First hole band in a continuum model of twisted bilayer WSe₂ at 3.7°

Take a moiré period of 5.1 nm and a mass of 0.43 mₑ, rounded so that a wave p = (h, j), in reciprocal vectors 60° apart, costs 179|p|² = 179(h² + hj + j²) meV. Summing over g = (1, 0), (−1, 1), (0, −1), and with illustrative couplings, one valley's holes see −16 Σ cos(g·r + 145°) in layer 1 and −16 Σ cos(g·r − 145°) in layer 2. Tunnelling out of layer 2 multiplies by −24 Σ exp(iq·r), over q = (−1/3, −1/3), (2/3, −1/3), (−1/3, 2/3). Bloch vector k has p = k + G + K in layer 1 and k + G − K in layer 2, with K = (1/3, 1/3). G is any reciprocal vector. With bands E₁(k) ≤ E₂(k) ≤ …, bound the first one's width W and the gap Δ = min E₂ − max E₁, and test whether the band is topological.

Bounds not marked as approximate are rounded outwards (lower ones down, upper ones up), scaled squared distances up and margins down. Percentages and bounds on W and Δ come from the printed numbers.

The potential is at least −43.6 and the tunnelling at most 72 in norm, so H ≥ 179|p|² − 115.6. Using that on the waves beyond a cutoff, in the Schur complement, gives a lower matrix to set against Ritz's. At Γ and ±K, combine each wave with its turns by 120°, which takes (1, 0) to (−1, 1), and by 240°, weighted by 1, ωᵐ and ω²ᵐ, with ω = exp(2πi/3). H conserves this rotation index m, and the waves with |p|² ≤ 1/3 give these small matrices:

k | m | layer: diagonal entry | size of coupling | lowest level ≤ | with more waves
Γ | 0 | 1: 179/3 − 16 cos 145° ≈ 72.77; 2: 179/3 − 16 cos 145° ≈ 72.77 | 48 | 24.8 | [23.9, 24.0]
Γ | 1 | 1: 179/3 − 16 cos 265° ≈ 61.06; 2: 179/3 − 16 cos 265° ≈ 61.06 | 24 | 37.1 | [33.6, 33.7]
Γ | 2 | 1: 179/3 − 16 cos 25° ≈ 45.17; 2: 179/3 − 16 cos 25° ≈ 45.17 | 24 | 21.2 | [20.5, 20.6]
K | 0 | 1: 179/3 − 16 cos 145° ≈ 72.77; 2: 0 | 24√3 | −18.8 | [−19.6, −19.5]
K | 1 | 1: 179/3 − 16 cos 25° ≈ 45.17 | – | 45.2 | [36.6, 36.7]
K | 2 | 1: 179/3 − 16 cos 265° ≈ 61.06 | – | 61.1 | [51.5, 51.6]

Inversion with the layers swapped gives −K the levels of K, with the same m. In the whole zone |k| ≤ 1/√3, and one lower matrix serves for all levels below 38 if the omitted waves lie higher:

waves | omitted waves at least | upper − lower for E₁ and E₂ at the corners
24 | 179(√(13/3) − 1/√3)² − 115.6 ≈ 289 | up to about 0.090
42 | 179(√(19/3) − 1/√3)² − 115.6 ≈ 558 | up to about 0.0023

The symmetry k → −k, the rotations and a mirror with complex conjugation leave 1/12 of the zone, a triangle with corners Γ = (0, 0), M = (1/2, 0) and K = (1/3, 1/3). Cut it into cells, and let μ ≤ E₁ be the lower matrix's least eigenvalue. For any point c, μ − 179|k − c|² is concave in k, so its least value at the corners bounds the whole cell. With rounded entries, four triangles give E₁ ≥ −20.2:

corners | μ there | c | 179 × squared distance to c | least difference
Γ, M, (1/6, 1/6) | 20.5, −14.9, −8.4 | (0.41, 0.05) | 34.3, 1.1, 8.0 | −16.4
(1/6, 1/6), (1/3, 1/12), K | −8.4, −13.2, −19.6 | (0.33, 0.28) | 10.4, 6.9, 0.6 | −20.2
(1/3, 1/12), (5/12, 1/6), K | −13.2, −17.5, −19.6 | (0.33, 0.28) | 6.9, 1.9, 0.6 | −20.2
(1/3, 1/12), M, (5/12, 1/6) | −13.2, −14.9, −17.5 | (0.43, 0.14) | 3.3, 2.7, 0.1 | −17.6

From above, freeze each cell's lowest state at its centre. Its energy is convex in k, so the corners prove E₁ ≤ 24.7:

corners | frozen state's energy there
Γ, (1/4, 0), (1/12, 1/12) | 24.7, −2.9, 6.8
(1/12, 1/12), (1/4, 0), (1/6, 1/6) | 6.2, −2.1, −7.2
(1/6, 1/6), M, K | −7.2, −9.7, −17.3
(1/4, 0), M, (1/6, 1/6) | −3.6, −13.4, −5.0

E₂ is bounded from below like E₁, after adding to the lower matrix a large multiple of the projector on the centre's lowest state, which has rank one. Conversely, E₁ ≤ −19.592 at K, E₁ ≥ 20.514 at Γ and E₂ ≤ 17.222 at M, so Δ ≤ −3.292 and W ≥ 40.106. The slack is the distance to that, as a share of it. Now bisect the worst cell repeatedly, each half keeping its parent's bound if that is better. Here the corner values and distances aren't rounded.

triangles, at most | min E₁ ≥ | max E₁ ≤ | min E₂ ≥ | W ≤ | slack | time
4 | −20.1 | 24.7 | 13.6 | 44.8 | 12% | 0.1 s
16 | −19.598 | 20.528 | 17.167 | 40.126 | 0.050% | 0.4 s

So 40.106 ≤ W ≤ 40.126 and −3.361 ≤ Δ ≤ −3.292 meV. The bands overlap in energy, so these bounds don't show that band 1 is separate, or decide its Chern number.

As the phase varies from its 145°, these are the lowest state's m and the least margin by which it lies below the next:

phase | Γ | K | −K
10° | 0, by 47 | 0, by 86 | 0, by 86
40° | 0, by 36 | 0, by 77 | 0, by 77
70° | 0, by 21 | 0, by 66 | 0, by 66
100° | 0, by 7.7 | 0, by 58 | 0, by 58
130° | 2, by 1.4 | 0, by 55 | 0, by 55
160° | 2, by 3.4 | 0, by 58 | 0, by 58

So bands 1 and 2 touch at Γ between 100 and 130°.